Temple and Schur bounds for Mn₅ as a 5-site fragment of the honeycomb lattice

Sites 1, 4 are Mn²⁺ (s = 5/2); sites 2, 3 are Mn⁴⁺ (s = 3/2); site 5 is Mn³⁺ (s = 2). H = Σ J Sᵢ·Sⱼ over 4 bonds (model values, cm⁻¹):
J = 10 on 2–4
J = −8 on 3–5
J = 6 on 1–3
J = 4 on 3–4
Bound E(S), the lowest energy of total spin S, and find the ground state's spin.

Bounds are rounded outwards (lower ones down, upper ones up), and the squared elements w and the terms of Schur's sum are rounded up. Errors and differences come from the printed numbers.

With S(…) summing spins, H is H₀ = −8 S₃·S₅ + 10 S₂·S₄ plus V = 6 S₁·S₃ + 4 S₃·S₄. If S(3,5), S(1,3,5) and S(2,4) have spins a, b and c, H₀ has Kambe's levels ε = −4 a(a+1) + 5 c(c+1) − 23.5. Piece by piece,
  4 S₃·S(1,4) ≥ −4×(3/2)×(5 + 1) = −36
  2 S₁·S₃ ≥ −2×(3/2)×(5/2 + 1) = −10.5
Pairs in several pieces get their full J: 4 + 2 = 6 on 1–3. So V ≥ −36 − 10.5 = −46.5.

By Weyl, a sector's nth level is at least its nth ε − 46.5; ρ is this bound for n = 2. Its first Kambe state has ⟨H⟩ = η ≥ E, where each bond of V adds J × projection factors × the dot product of the groups it joins. V's squared elements w to other states follow from 6j symbols, and only nonzero ones are listed. Temple gives E ≥ η − Σw/(ρ − η) if η < ρ. The Schur complement gives E ≥ L if L < ρ and Σ w/(ε − 46.5 − L) ≤ η − L.

S = 0, 14 multiplets: (a, b, c) = (7/2, 1, 1) at ε = −76.5, (7/2, 2, 2) at −56.5, (5/2, 1, 1) at −48.5, (3/2, 1, 1) at −28.5, …
  η = −76.5 + 6×(3/7)×(−45/4) + 4×(27/28)×(7/4)×(−2) = −1665/14, between −118.9286 and −118.9285, and ρ = −103.
  To (7/2, 2, 2) at −56.5: w = 4²×729/448 < 26.04
  To (5/2, 1, 1) at −48.5: w = (4×6 − 7×4)²×5/98 < 0.8164
  To (5/2, 2, 2) at −28.5: w = 4²×3/28 < 1.715
  Temple: E ≥ −118.9286 − 28.5714/15.9285 ≥ −120.723.
  Schur: L = −120.488 works, as 26.04/17.488 + 0.8164/25.488 + 1.715/45.488 ≤ 1.4891 + 0.0321 + 0.0378 = 1.559 ≤ 1.5594.

S = 1, 39 multiplets: (a, b, c) = (7/2, 1, 1) at ε = −76.5, (7/2, 2, 1) at −76.5, (7/2, 1, 2) at −56.5, (7/2, 2, 2) at −56.5, …
  η = −76.5 + 6×(3/7)×(−45/4) + 4×(27/28)×(7/4)×(−1) = −3141/28, between −112.1786 and −112.1785. The lowest ε is degenerate, so Weyl's E ≥ −123 stands.

S = 2, 56 multiplets: (a, b, c) = (7/2, 1, 1) at ε = −76.5, (7/2, 2, 1) at −76.5, (7/2, 3, 1) at −76.5, (7/2, 1, 2) at −56.5, …
  η = −76.5 + 6×(3/7)×(−45/4) + 4×(27/28)×(7/4) = −2763/28, between −98.6786 and −98.6785. The lowest ε is degenerate, so Weyl's E ≥ −123 stands.

S = 3, 62 multiplets: (a, b, c) = (7/2, 2, 1) at ε = −76.5, (7/2, 3, 1) at −76.5, (7/2, 4, 1) at −76.5, (7/2, 1, 2) at −56.5, …
  η = −76.5 + 6×(3/7)×(−37/4) + 4×(13/28)×(7/4)×2 = −1313/14, between −93.7858 and −93.7857. The lowest ε is degenerate, so Weyl's E ≥ −123 stands.

Diagonalization certifies −119.83385 ≤ E(0) ≤ −119.83384. Errors from that upper end, relative to η − E ≈ −118.9285 + 119.83384 = 0.90534, with Schur and Ritz keeping the lowest Kambe states exactly:
  Weyl: ≥ −123 (350%)
  Temple: ≥ −120.723 (98.2%)
  1 state: ≥ −120.488 (72%), ≤ −118.9285 (100%)
  2 states: ≥ −119.844 (1.1%), ≤ −119.816 (2.0%)
  3 states: ≥ −119.844 (1.1%), ≤ −119.817 (1.9%)
  5 states: ≥ −119.8383 (0.49%), ≤ −119.8239 (1.1%)
  9 states: ≥ −119.83385 (<0.01%), ≤ −119.83382 (<0.01%)
Second-order perturbation theory, −118.9285 − 26.04/20 − 0.8164/28 − 1.715/48 ≈ −120.295, is too low by 51% of η − E.

For other spins Weyl gives E(4) ≥ −123 from (7/2, 3, 1), E(5) ≥ −123 from (7/2, 4, 1), E(6) ≥ −123 from (7/2, 5, 1), E(7) ≥ −123 from (7/2, 6, 1), E(8) ≥ −103 from (7/2, 6, 2), and no less for the rest. Schur improves that to E(7) ≥ −103.749. That leaves S = 0, 1, 2, 3, 4, 5 and 6 open. With every sector diagonalized, E(0) ≤ −119.83384 and any other spin has E ≥ −118.2292, so 0 is lowest, by at least 1.60464 cm⁻¹.